A donor with mass ratio 0.25: a lower bound from the local energy, built term by term

An electron moves at distance r from a charge 1 fixed at the origin, and at distance ρ from the z axis. Its mass is 0.25 along z and 1 across, so throughout, the z terms of ∇² and of products of gradients are divided by 0.25. E is the ground-state energy. In the crystal's effective atomic units
  H = −∇²/2 + V, with V = −1/r.
A large variational calculation gives E ≈ −0.296361 (computed), and the continuum starts at 0. The task is to prove a lower bound without a basis set.

The configurations are 0 ≤ ρ ≤ r. The lowest state is unique and has no nodes, so it is a function of r and ρ. With Δ = ∇²,
  |∇r|² = 4 − 3ρ²/r², |∇ρ|² = 1, ∇r·∇ρ = ρ/r, Δr = 2/r + 3ρ²/r³, Δρ = 1/ρ.

The local energy of φ = exp(−S) is
  W = Hφ/φ = V + ΔS/2 − |∇S|²/2.
For any state ψ of this form, integration by parts gives ⟨ψ|H − W|ψ⟩ = ∫|∇ψ − ψ∇φ/φ|²/2 ≥ 0, so E ≥ inf W (Barta's inequality). Here S must be finite inside the region. It may have cusps, but no kink across a surface, which would add a delta function to W. W is concave in the coefficients of S, so optimizing them is a convex problem with one constraint for each configuration, and only a few constraints are active. Adding a multiple of f to S changes W at the rate Δf/2 − ∇S·∇f. It can raise the best bound by at most its coefficient times the sum of these rates, weighted by the active constraints' Lagrange multipliers. Limits are for ε → 0⁺. Where W diverges, the constraint is that its leading coefficient is not negative, and the rates are those of that coefficient. The rates use the printed coefficients. Multipliers and optimized values are only computed. The multipliers add up to 1, apart from those where W diverges, and negligible ones are left out. “Proved” means that W ≥ the bound, with its denominators cleared, was verified rigorously for all configurations by Bernstein subdivision. Proved bounds are rounded down, and the gaps and their percentages come from the bounds and E as printed.

Start with S = αr, for which
  W = (α − 1)/r + 3αρ²/(2r³) − 2α² + 3α²ρ²/(2r²).
With α = 1, E ≥ −2 is proved, which leaves a gap of 1.7 to the computed E.
At the optimum, the active constraints are:
  (1) r = 2, ρ = 0 (along the axis): W = −2α² + α/2 − 1/2, multiplier 1
  (2) r = ε, ρ = 0 (at the origin, along the axis): εW → α − 1, multiplier 3.5
Constraint (1) lies on ρ = 0, where
  W = (α − 1)/r − 2α².

Each new term comes from a scan of simple ones, with constants sized from the variational wave function. Every candidate in turn is added, with all the coefficients roughly optimized, and one is picked by how much of the gap it closes, with a penalty for a long Δf. The other candidates shown are sampled afterwards, favouring those that gain, but leaving out any that beat it or nearly tie. Pairs of the candidates shown are tried too, though some may be skipped. A pair is kept only if it looks clearly better than those tried that include the term picked and have no tiny coefficient. The search also tries dropping a term that it added earlier, or changing any constant in it. These tries are reported only when they are adopted.

Round 1. About 60 candidates are tried for a term βf, including these:
  f = ln(5 + ρ), Δf = 1/(ρ(5 + ρ)) − 1/(5 + ρ)². It makes εW → β/10 at r = 2 + ε, ρ = ε, so β ≥ 0.
  f = ln(2 + r² − ρ²), Δf = 8(2 − r² + ρ²)/(2 + r² − ρ²)².
  f = ρ², Δf = 4. It makes ε²W → −2β² at r = 1/ε, ρ = 1/ε, so β = 0.
  f = ρ²/(r(10 + r)), Δf = 4/(r(10 + r)) + 2ρ²/(r³(10 + r)) − 9ρ⁴/(r⁵(10 + r)) + 2ρ²/(r²(10 + r)²) − 9ρ⁴/(r⁴(10 + r)²) + 8ρ²/(r(10 + r)³) − 6ρ⁴/(r³(10 + r)³).
  f = ρ²/r, Δf = 4/r + 2ρ²/r³ − 9ρ⁴/r⁵.
With all the coefficients optimized again:
  f | rates at (1), (2) | weighted sum | best β | bound
  ln(5 + ρ) | +∞, +∞ | +∞ | 2.9 | −0.49
  ln(2 + r² − ρ²) | −2.9, 0 | −2.9 | no gain (meaning under about 1% of what is left to gain)
  ρ²/(r(10 + r)) | 0.083, 0.2 | 0.78 | 2.4 | −0.62
  ρ²/r | 1, 2 | 8 | 0.23 | −0.58
Keep ln(5 + ρ), so that S = αr + β ln(5 + ρ).
With β = 3 and α = 0.37, E ≥ −0.495 is proved, which leaves a gap of 0.20.
At the optimum, the active constraint is:
  (1) r = 1.06, ρ = 0.62 (at 36° to the axis): multiplier 1

Round 2. About 60 candidates are tried for a term γf, including these:
  f = ρ⁴/(1 + r)², Δf = 16ρ²/(1 + r)² − 20ρ⁴/(r(1 + r)³) − 6ρ⁶/(r³(1 + r)³) − 18ρ⁶/(r²(1 + r)⁴) + 24ρ⁴/(1 + r)⁴. It makes ε²W → −2γ² at r = 1/ε, ρ = 1/ε, so γ = 0.
  f = ρ². It makes ε²W → −2γ² at r = 1/ε, ρ = 1/ε, so γ = 0.
  f = ρ⁴/r³, Δf = 16ρ²/r³ + 18ρ⁴/r⁵ − 45ρ⁶/r⁷.
  f = r²/(30 + r²), Δf = 120(90 − 5r² + 6ρ²)/(30 + r²)³.
  f = ρ²/r.
  f = ρ²/(3 + r²), Δf = 4/(3 + r²) − 20ρ²/(3 + r²)² + 32r²ρ²/(3 + r²)³ − 24ρ⁴/(3 + r²)³.
  f = ln(3 + r), Δf = 2/(r(3 + r)) + 3ρ²/(r³(3 + r)) − 4/(3 + r)² + 3ρ²/(r²(3 + r)²).
With all the coefficients optimized again:
  f | rate at (1) | best γ | bound
  ρ⁴/r³ | 2.6 | 0.030 | −0.431
  r²/(30 + r²) | 0.080 | 0.35 | −0.469
  ρ²/r | 1.3 | 0.10 | −0.379
  ρ²/(3 + r²) | 0.17 | 0.45 | −0.423
  ln(3 + r) | −0.086 | −0.36 | −0.464
Keep ρ²/r, so that S = αr + β ln(5 + ρ) + γρ²/r.
With γ = 0.1, β = 1.7 and α = 0.394, E ≥ −0.38 is proved, which leaves a gap of 0.084.
At the optimum, the active constraints are:
  (1) r = 2.42, ρ = 1.07 (at 26° to the axis): multiplier 0.93
  (2) r = 0.2, ρ = 0.2 (perpendicular to the axis): multiplier 0.07
Constraint (2) lies on r = ρ, where
  W = (5α − 3γ − 2)/(2ρ) + β/(2ρ(5 + ρ)) − β/(2(5 + ρ)²) − (α + γ + β/(5 + ρ))²/2.

Round 3. About 60 candidates are tried for a term δf, including these:
  f = ρ². It makes ε²W → −2δ² at r = 1/ε, ρ = 1/ε, so δ = 0.
  f = ρ⁴/(3 + r²), Δf = 16ρ²/(3 + r²) − 28ρ⁴/(3 + r²)² + 32r²ρ⁴/(3 + r²)³ − 24ρ⁶/(3 + r²)³. It makes ε²W → −2δ² at r = 1/ε, ρ = 1/ε, so δ = 0.
  f = ρ⁶/r⁵, Δf = 36ρ⁴/r⁵ + 50ρ⁶/r⁷ − 105ρ⁸/r⁹.
  f = r²ρ²/(3 + r²), Δf = 4(9r² + 45ρ² + 6r⁴ − 9r²ρ² + 18ρ⁴ + r⁶)/(3 + r²)³. It makes ε²W → −2δ² at r = 1/ε, ρ = 1/ε, so δ = 0.
  f = r²/(10 + r²), Δf = 40(30 − 5r² + 6ρ²)/(10 + r²)³.
  f = ρ²/(r(3 + r)), Δf = 4/(r(3 + r)) + 2ρ²/(r³(3 + r)) − 9ρ⁴/(r⁵(3 + r)) + 2ρ²/(r²(3 + r)²) − 9ρ⁴/(r⁴(3 + r)²) + 8ρ²/(r(3 + r)³) − 6ρ⁴/(r³(3 + r)³).
  f = ρ²/(1 + ρ²), Δf = −4(ρ² − 1)/(1 + ρ²)³.
With all the coefficients optimized again:
  f | rates at (1), (2) | weighted sum | best δ | bound
  ρ⁶/r⁵ | 0.33, −48 | −3.1 | −0.0073 | −0.362
  r²/(10 + r²) | −0.24, 0.56 | −0.18 | −0.052 | −0.373
  ρ²/(r(3 + r)) | 0.15, −2.9 | −0.064 | −0.56 | −0.349
  ρ²/(1 + ρ²) | −0.28, 1.4 | −0.16 | −0.038 | −0.375
Keep ρ²/(r(3 + r)), so that S = αr + β ln(5 + ρ) + γρ²/r + δρ²/(r(3 + r)).
With δ = −0.56, γ = 0.275, β = 1.4 and α = 0.399, E ≥ −0.352 is proved, which leaves a gap of 0.056.
At the optimum, the active constraints are:
  (1) r = 3.26, ρ = 1.46 (at 27° to the axis): multiplier 0.84
  (2) r = 2.8, ρ = 2.8 (perpendicular to the axis): multiplier 0.16
  (3) r = ε, ρ = ε (at the origin, perpendicular to the axis): εW → 5α/2 + β/10 − 3γ/2 − δ/2 − 1, multiplier 0.26
  (4) r = 1.8ε, ρ = ε (at the origin, at 34° to the axis): εW → 395α/486 + β/10 + 13705γ/13122 + 13705δ/39366 − 5/9, multiplier 0.25

Round 4. About 55 candidates are tried for a term ηf, including these:
  f = ρ⁴/(3 + r)², Δf = 16ρ²/(3 + r)² − 20ρ⁴/(r(3 + r)³) − 6ρ⁶/(r³(3 + r)³) − 18ρ⁶/(r²(3 + r)⁴) + 24ρ⁴/(3 + r)⁴. It makes ε²W → −2η² at r = 1/ε, ρ = 1/ε, so η = 0.
  f = r²/(1 + r), Δf = 12/(1 + r) − 18r/(1 + r)² + 9ρ²/(r(1 + r)²) + 8r²/(1 + r)³ − 6ρ²/(1 + r)³.
  f = r²/(10 + r), Δf = 12/(10 + r) − 18r/(10 + r)² + 9ρ²/(r(10 + r)²) + 8r²/(10 + r)³ − 6ρ²/(10 + r)³.
  f = ln(1 + r), Δf = 2/(r(1 + r)) + 3ρ²/(r³(1 + r)) − 4/(1 + r)² + 3ρ²/(r²(1 + r)²).
With all the coefficients optimized again:
  f | rates at (1), (2), (3), (4) | weighted sum | best η | bound
  r²/(1 + r) | −0.93, 0.10, 0, 0 | −0.77 | −0.024 | −0.339
  r²/(10 + r) | −0.30, 0.082, 0, 0 | −0.24 | −0.037 | −0.345
  ln(1 + r) | −0.34, −0.011, 2.5, 0.81 | 0.57 | 0.029 | −0.341
Keep r²/(1 + r), so that S = αr + β ln(5 + ρ) + γρ²/r + δρ²/(r(3 + r)) + ηr²/(1 + r).
With η = −0.02, δ = −0.5, γ = 0.276, β = 1.1 and α = 0.422, E ≥ −0.34 is proved, which leaves a gap of 0.044.
At the optimum, the active constraints are:
  (1) r = 3.7, ρ = 1.4 (at 22° to the axis): multiplier 0.421
  (2) r = 1.9, ρ = 1.9 (perpendicular to the axis): multiplier 0.39
  (3) r = 0.65, ρ = 0.29 (at 26° to the axis): multiplier 0.18
  (4) r = 0.13, ρ = 0.13 (perpendicular to the axis): multiplier 0.009

Round 5. About 55 candidates are tried for a term ζf, including these:
  f = ρ²/(3 + r)², Δf = 4/(3 + r)² − 12ρ²/(r(3 + r)³) − 6ρ⁴/(r³(3 + r)³) − 18ρ⁴/(r²(3 + r)⁴) + 24ρ²/(3 + r)⁴.
  f = ρ⁴/(3 + r)⁴, Δf = 16ρ²/(3 + r)⁴ − 40ρ⁴/(r(3 + r)⁵) − 12ρ⁶/(r³(3 + r)⁵) − 60ρ⁶/(r²(3 + r)⁶) + 80ρ⁴/(3 + r)⁶.
  f = ρ⁴/r², Δf = 16ρ²/r² + 4ρ⁴/r⁴ − 24ρ⁶/r⁶. It makes ε²W → −2ζ² at r = 1/ε, ρ = 1/ε, so ζ = 0.
  f = r²/(3 + r²), Δf = 12(9 − 5r² + 6ρ²)/(3 + r²)³.
  f = ρ⁴/r³.
  f = ρ⁴/(1 + r)⁴, Δf = 16ρ²/(1 + r)⁴ − 40ρ⁴/(r(1 + r)⁵) − 12ρ⁶/(r³(1 + r)⁵) − 60ρ⁶/(r²(1 + r)⁶) + 80ρ⁴/(1 + r)⁶.
With all the coefficients optimized again:
  f | rates at (1), (2), (3), (4) | weighted sum | best ζ | bound
  ρ²/(3 + r)² | 0.034, −0.12, 0.12, 0.15 | −0.0095 | −0.10 | −0.338
  ρ⁴/(3 + r)⁴ | 0.0068, −0.026, 0.0033, 0.0012 | −0.0067 | −1.1 | −0.336
  r²/(3 + r²) | −0.18, 0.059, 0.62, 1.9 | 0.076 | no gain
  ρ⁴/r³ | 0.33, −3.7, 2.7, −43 | −1.2 | −0.021 | −0.320
  ρ⁴/(1 + r)⁴ | 0.035, −0.35, 0.081, 0.050 | −0.11 | −0.12 | −0.334
Keep ρ⁴/r³, so that S = αr + β ln(5 + ρ) + γρ²/r + δρ²/(r(3 + r)) + ηr²/(1 + r) + ζρ⁴/r³.
With ζ = −0.02, η = −0.04, δ = −0.44, γ = 0.31, β = 0.8 and α = 0.437, E ≥ −0.321 is proved, which leaves a gap of 0.025.
At the optimum, the active constraints are:
  (1) r = 35, ρ = 5 (at 8° to the axis): multiplier 0.4
  (2) r = 0.79, ρ = 0.7 (at 62° to the axis): multiplier 0.25
  (3) r = 2.4, ρ = 2.4 (perpendicular to the axis): multiplier 0.21
  (4) r = 0.65, ρ = 0.31 (at 28° to the axis): multiplier 0.14

Round 6. Try other constants in the term r²/(1 + r), written as r²/(k + r):
  k = 0.5: −0.3235
  k = 3: −0.3144
  k = 5: −0.3162
Keep k = 3, so that S = αr + β ln(5 + ρ) + γρ²/r + δρ²/(r(3 + r)) + ηr²/(3 + r) + ζρ⁴/r³.
With ζ = −0.03, η = −0.05, δ = −0.44, γ = 0.346, β = 0.48 and α = 0.4463, E ≥ −0.3148 is proved, which leaves a gap of 0.018.
At the optimum, the active constraints are:
  (1) r = 1.77, ρ = 1.62 (at 66° to the axis): multiplier 0.55
  (2) r = 1.38, ρ = 0.49 (at 21° to the axis): multiplier 0.31
  (3) r = 209, ρ = 9 (at 2° to the axis): multiplier 0.14
  (4) r = 1.128ε, ρ = ε (at the origin, at 62° to the axis): the coefficient of 1/ε in W, multiplier 0.097

Round 7. About 50 candidates are tried for a term κf, including these:
  f = r/(10 + ρ²), Δf = 2/(r(10 + ρ²)) + 3ρ²/(r³(10 + ρ²)) − 4r/(10 + ρ²)² − 4ρ²/(r(10 + ρ²)²) + 8rρ²/(10 + ρ²)³. It makes ε²W → −κ²/4802 at r = 1/ε + 2, ρ = 2, so κ = 0.
  f = ρ⁴/(1 + r)⁴.
  f = r/(1 + ρ²), Δf = 2/(r(1 + ρ²)) + 3ρ²/(r³(1 + ρ²)) − 4r/(1 + ρ²)² − 4ρ²/(r(1 + ρ²)²) + 8rρ²/(1 + ρ²)³. It makes ε²W → −8κ²/625 at r = 1/ε + 2, ρ = 2, so κ = 0.
  f = ρ⁴/r². It makes ε²W → −2κ² at r = 1/ε, ρ = 1/ε, so κ = 0.
  f = ln(20 + r² − ρ²), Δf = 8/(20 + r² − ρ²) − 16r²/(20 + r² − ρ²)² + 16ρ²/(20 + r² − ρ²)².
  f = ρ⁶/r⁵.
  f = rρ²/(30 + r²), Δf = 4r/(30 + r²) + 6ρ²/(r(30 + r²)) + 3ρ⁴/(r³(30 + r²)) − 36rρ²/(30 + r²)² + 12ρ⁴/(r(30 + r²)²) + 32r³ρ²/(30 + r²)³ − 24rρ⁴/(30 + r²)³.
With all the coefficients optimized again:
  f | rates at (1), (2), (3), (4) | weighted sum | best κ | bound
  ρ⁴/(1 + r)⁴ | −0.077, 0.059, 0.00000032, 0 | −0.024 | −0.097 | −0.3128
  ln(20 + r² − ρ²) | 0.15, −0.019, −0.015, 0 | 0.075 | 0.096 | −0.3120
  ρ⁶/r⁵ | 0.56, 0.24, 0.00000028, 2.9 | 0.66 | 0.012 | −0.3109
  rρ²/(30 + r²) | 0.067, 0.072, 0.0055, 0 | 0.060 | 0.012 | −0.3138
Keep ρ⁶/r⁵, so that S = αr + β ln(5 + ρ) + γρ²/r + δρ²/(r(3 + r)) + ηr²/(3 + r) + ζρ⁴/r³ + κρ⁶/r⁵.
With κ = 0.01, ζ = −0.054, η = −0.06, δ = −0.37, γ = 0.36, β = 0.3 and α = 0.454, E ≥ −0.3114 is proved, which leaves a gap of 0.015.

In all, S = 0.454r + 0.3 ln(5 + ρ) + 0.36ρ²/r − 0.37ρ²/(r(3 + r)) − 0.06r²/(3 + r) − 0.054ρ⁴/r³ + 0.01ρ⁶/r⁵
gives E ≥ −0.3114. The gap is 0.88% of the first one, and 5.1% of the binding energy. Optimized, all the terms give −0.3109, and leaving out one that was added earlier would give:
  without ln(5 + ρ): −0.317
  without ρ²/r: −0.382
  without ρ²/(r(3 + r)): −0.322
  without r²/(3 + r): −0.338
  without ρ⁴/r³: −0.322